Two-electron density-matrix bounds for HBN with B–H at 2 Å, (9e, 9o)

The model geometry is linear, with these bond lengths in Å: B–N 1.31; B–H 1.19. From there B–H is set to 2 Å, the pieces moving rigidly. H is the Coulomb Hamiltonian of 9 electrons in the 9 natural orbitals of a ²B₂ CASSCF/cc-pVDZ solution, with 2 inner orbitals (2 a₁) kept full. This finite model is defined by its integrals in double precision, and its lower bounds say nothing about the continuum.

Orbitals (C2v labels; main atomic weights):
1 (a₁): mainly s (σ); N 2s 80%, B 2p 13%
2 (a₁): σ(B–N); N 2p 75%, B 2s 19%
3 (b₁): π(B–N); N 2p 64%, B 2p 35%
4 (a₁): σ(B–H); H 1s 48%, B 2p 27%
5 (b₂): π(B–N); N 2p 71%, B 2p 28%
6 (a₁): σ*(B–H); H 1s 51%, B 2s 32%
7 (b₁): π*(B–N); B 2p 62%, N 2p 34%
8 (b₂): π*(B–N); B 2p 66%, N 2p 28%
9 (a₁): σ*(B–N); B 2p 34%, N 2p 18%, B 2s 17%, non-valence 13%

The determinant Φ with occupations |222210000⟩ and unpaired spins up lies at −79.5049 hartree. E is H's lowest doublet eigenvalue, in millihartree (mEh) from there, and −E will be called the correlation energy. How closely does each positivity condition bound E, and what does it forbid?

Energy bounds are rounded outwards (lower ones down, upper ones up). The gaps and percentages that follow come from the printed numbers, and are rounded down where marked ≥.

⟨H⟩ is linear in the one- and two-electron density matrices (the moments), so its minimum under conditions that every state obeys is a lower bound, here certified in interval arithmetic. The minimizing moments are called the optimum. With annihilators a, occupations n = a†a and their total N, ⟨B†B⟩ ≥ 0 for any linear combination B of monomials aa (D), a†a† (Q) or a†a (G). For aaa (T1) or a†aa (T2), the three-electron terms cancel in ⟨B†B + BB†⟩ ≥ 0. With S_z = S = 1/2, the sum rules are ⟨X(N↑ − 5)⟩ = ⟨X(N↓ − 4)⟩ = ⟨XS₊⟩ = 0 for X = 1 or a†a. They fix 10 ↑↑, 20 ↑↓ and 6 ↓↓ electron pairs, and 6, 20 and 10 hole pairs. The 1,455 distinct moments fill blocks of these sizes.
operators | A₁ | A₂ | B₁ | B₂
D, Q, ΔS_z = 0 | 33 | 8 | 20 | 20
D, Q, ΔS_z = ±1 | 12 | 4 | 10 | 10
G, ΔS_z = 0 | 66 | 16 | 40 | 40
G, ΔS_z = ±1 | 33 | 8 | 20 | 20
T1, ΔS_z = ±1/2 | 100 | 60 | 82 | 82
T1, ΔS_z = ±3/2 | 20 | 20 | 22 | 22
T2, ΔS_z = ±1/2 | 345 | 180 | 264 | 264
T2, ΔS_z = ±3/2 | 100 | 60 | 82 | 82

H couples Φ by V = 153 mEh to a function with occupations |222012000⟩ that lies Δ = 491 above it, so those two alone reach about Δ/2 − √(V² + Δ²/4) = −44. Full CI (2,200 ²B₂ functions) gives a state Ψ with the leading weights |222210000⟩ 0.861, |222012000⟩ 0.070, |220210200⟩ 0.015, |221200110⟩ 0.011, |211210101⟩ 0.0050, |222111000⟩ 0.0042 and occupations 1.988, 1.970, 1.937, 1.839, 0.986, 0.167, 0.066, 0.029, 0.020. Another doublet lies only about 3.5 mEh higher, so an optimum may resemble a mixture of states more than Ψ. Ψ proves E ≤ −142.811 and is numerically exact, so a lower bound's gap to that is its own slack. Among cheaper upper bounds, CISD (133 functions) gives −129.2, CISDT (541 functions) gives −131.9 and CISDTQ (1,284 functions) gives −142.28, with excitations counted by orbital occupations.

In the ladder, Pauli caps each spin orbital at one electron. An eigenvalue is the least value of a condition's mean square over B with coefficients of norm 1, and the last column has those below −10⁻⁵ of the next two conditions, at each optimum.
conditions | E ≥ | gap | gap over −E | seconds | eigenvalues
D | −5708 | 5565.189 | 3897% | 1.2 | Q −3.4, G −16
D+Pauli | −4370 | 4227.189 | 2960% | 1.1 | Q −1.0, G −6.0
DQ | −1754 | 1611.189 | 1128% | 1.1 | G −2.6, T1 −0.49
DG | −197.6 | 54.789 | 38% | 1.6 | Q −0.090, T1 −0.087
DQG | −179.4 | 36.589 | 26% | 1.6 | T1 −0.023, T2 −0.036
DQG+T1 | −162.41 | 19.599 | 14% | 3.3 | T2 −0.015
DQG+T2 | −144.323 | 1.512 | 1.1% | 20 | T1 −0.0016
DQG+T1+T2 | −144.269 | 1.458 | 1.0% | 24 | –

D alone lets orbital 4 [σ(B–H)] hold 4.07 electrons, and Pauli closes 24% of the D gap.

The D+Pauli optimum violates Q, for example on orbitals 1 [mainly s (σ)] and 4 [σ(B–H)]. For B = a†₁↑a†₄↑, B†B = (1−n₁↑)(1−n₄↑) = 1 − n₁↑ − n₄↑ + n₁↑n₄↑ has the rounded mean 0.000 in Ψ, but −0.979 in that optimum. In all, Q closes 62% of the D+Pauli gap. Imposing this inequality alone gains next to nothing. All of Q on these 2 orbitals gives E ≥ −4185, or 7.1% of the gain from Q.

The DQ optimum violates G, for example on orbitals 3 [π(B–N)] and 7 [π*(B–N)]. For B = a†₃↑a₇↑, B†B = (1−n₃↑)n₇↑ = n₇↑ − n₃↑n₇↑ has the mean 0.027 in Ψ, but −0.473 in that optimum. In all, G closes 98% of the DQ gap. Imposing this inequality alone gives E ≥ −1751, or 0.2% of the gain from G. All of G on these 2 orbitals gives E ≥ −1732, or 1.4% of that gain.

The DG optimum violates Q, for example on orbitals 2 [σ(B–N)], 4 [σ(B–H)] and 6 [σ*(B–H)]. Take B₁ = a†₄↓a†₆↑ and B₂ = a†₂↑a†₂↓.
rounded mean of | Ψ | DG
B₁†B₁ = (1−n₄↓)(1−n₆↑) = 1 − n₄↓ − n₆↑ + n₄↓n₆↑ | 0.003 | 0.015
B₂†B₂ = (1−n₂↑)(1−n₂↓) = 1 − n₂↑ − n₂↓ + n₂↑n₂↓ | 0.005 | −0.003
B₁†B₂ = a₆↑a₄↓a†₂↑a†₂↓ = a†₂↑a†₂↓a₆↑a₄↓ | 0.000 | −0.026
The last column's −0.003 for B₂ is already impossible, and the cross term makes it worse. For B = B₁ + B₂, ⟨B†B⟩ = 0.015 − 0.003 − 2×0.026 = −0.040, against 0.008 in Ψ. In all, Q closes 33% of the DG gap. Imposing this 2×2 block alone gains next to nothing. All of Q on these 3 orbitals gives E ≥ −197.1, or 2.7% of the gain from Q.

The DQG optimum violates T1, for example on orbitals 3 [π(B–N)] and 7 [π*(B–N)]. For B = a₇↑a₃↓a₃↑ (braces are anticommutators), {B†, B} = n₃↑n₃↓n₇↑ + (1−n₃↑)(1−n₃↓)(1−n₇↑) = 1 − n₃↑ − n₃↓ − n₇↑ + n₃↑n₃↓ + n₃↑n₇↑ + n₃↓n₇↑ has the mean 0.002 in Ψ, but −0.010 in that optimum. In all, T1 closes 46% of the DQG gap. Imposing this inequality alone gains next to nothing. All of T1 on these 2 orbitals gains next to nothing.

The DQG optimum violates T2, for example on orbitals 3, 5 [π(B–N)] and 7 [π*(B–N)]. For B = a†₅↓a₇↑a₃↑, {B†, B} = n₃↑(1−n₅↓)n₇↑ + (1−n₃↑)n₅↓(1−n₇↑) = n₅↓ − n₃↑n₅↓ + n₃↑n₇↑ − n₅↓n₇↑ has the mean 0.004 in Ψ, but −0.010 in that optimum. In all, T2 closes 96% of the DQG gap. Imposing this inequality alone gains next to nothing. All of T2 on these 3 orbitals gains next to nothing.

The DQG+T1 optimum violates T2, for example on orbitals 1 [mainly s (σ)], 2 [σ(B–N)] and 9 [σ*(B–N)]. Take B₁ = a†₁↑a₉↓a₂↓, B₂ = a†₂↑a₉↓a₁↓ and B₃ = a†₁↑a₉↓a₁↓.
rounded mean of | Ψ | DQG+T1
{B₁†, B₁} = (1−n₁↑)n₂↓n₉↓ + n₁↑(1−n₂↓)(1−n₉↓) = n₁↑ − n₁↑n₂↓ − n₁↑n₉↓ + n₂↓n₉↓ | 0.0087 | 0.0324
{B₂†, B₂} = n₁↓(1−n₂↑)n₉↓ + (1−n₁↓)n₂↑(1−n₉↓) | 0.0065 | 0.0096
{B₃†, B₃} = (1−n₁↑)n₁↓n₉↓ + n₁↑(1−n₁↓)(1−n₉↓) | 0.0032 | 0.0032
{B₁†, B₂} = −[n₉↓ + (1−n₉↓)]a†₂↑a†₂↓a₁↓a₁↑ = −a†₂↑a†₂↓a₁↓a₁↑ | −0.0023 | −0.0032
{B₁†, B₃} = [(1−n₁↑)n₉↓ − n₁↑(1−n₉↓)]a†₂↓a₁↓ = −(n₁↑ − n₉↓)a†₂↓a₁↓ | −0.0008 | −0.0089
{B₂†, B₃} = −[n₁↓n₉↓ − (1−n₁↓)(1−n₉↓)]a†₁↑a₂↑ = (1 − n₁↓ − n₉↓)a†₁↑a₂↑ | 0.0031 | 0.0055
For B = B₁ − B₂ + 3B₃, the last column gives ⟨B†B + BB†⟩ = 0.0324 + 0.0096 + 9×0.0032 + 2×0.0032 − 6×0.0089 − 6×0.0055 = −0.0092, against 0.0252 in Ψ. In all, T2 closes 93% of the DQG+T1 gap. Imposing this 3×3 block alone gives E ≥ −162.36, or 0.3% of the gain from T2. All of T2 on these 3 orbitals gives E ≥ −162.09, or 1.8% of that gain.

The optima's moments, here and above, are uncertified. In this selection, n with no arrow counts both spins, and S is an orbital's spin.
rounded mean of | Ψ | DQG+T1+T2 | DQG+T1 | DQG | DQ
n₁ | 1.988 | 1.987 | 1.979 | 1.969 | 1.146
n₂ | 1.970 | 1.967 | 1.933 | 1.911 | 1.102
n₃ | 1.937 | 1.856 | 1.564 | 1.536 | 1.095
n₄ | 1.839 | 1.834 | 1.800 | 1.792 | 1.045
n₅ | 0.986 | 1.064 | 1.386 | 1.424 | 1.094
n₆ | 0.167 | 0.171 | 0.199 | 0.211 | 1.033
n₇ | 0.066 | 0.066 | 0.063 | 0.070 | 0.896
n₈ | 0.029 | 0.034 | 0.053 | 0.061 | 0.892
n₉ | 0.020 | 0.020 | 0.023 | 0.025 | 0.696
a†₆↑a†₆↓a₄↓a₄↑ | −0.259 | −0.259 | −0.258 | −0.262 | −0.036
a†₇↑a†₇↓a₃↓a₃↑ | −0.127 | −0.118 | −0.089 | −0.091 | −0.447
a†₉↑a†₉↓a₂↓a₂↑ | −0.040 | −0.041 | −0.054 | −0.057 | −0.049
S₃·S₇ | −0.014 | −0.012 | −0.008 | −0.009 | 0.680
S₂·S₉ | −0.006 | −0.006 | −0.005 | −0.005 | −0.117

So −144.269 ≤ E ≤ −142.811. CISD provably holds at least 129.2/179.4 ≥ 72.0% of the correlation energy by DQG, and 129.2/144.269 ≥ 89.5% by DQG+T1+T2.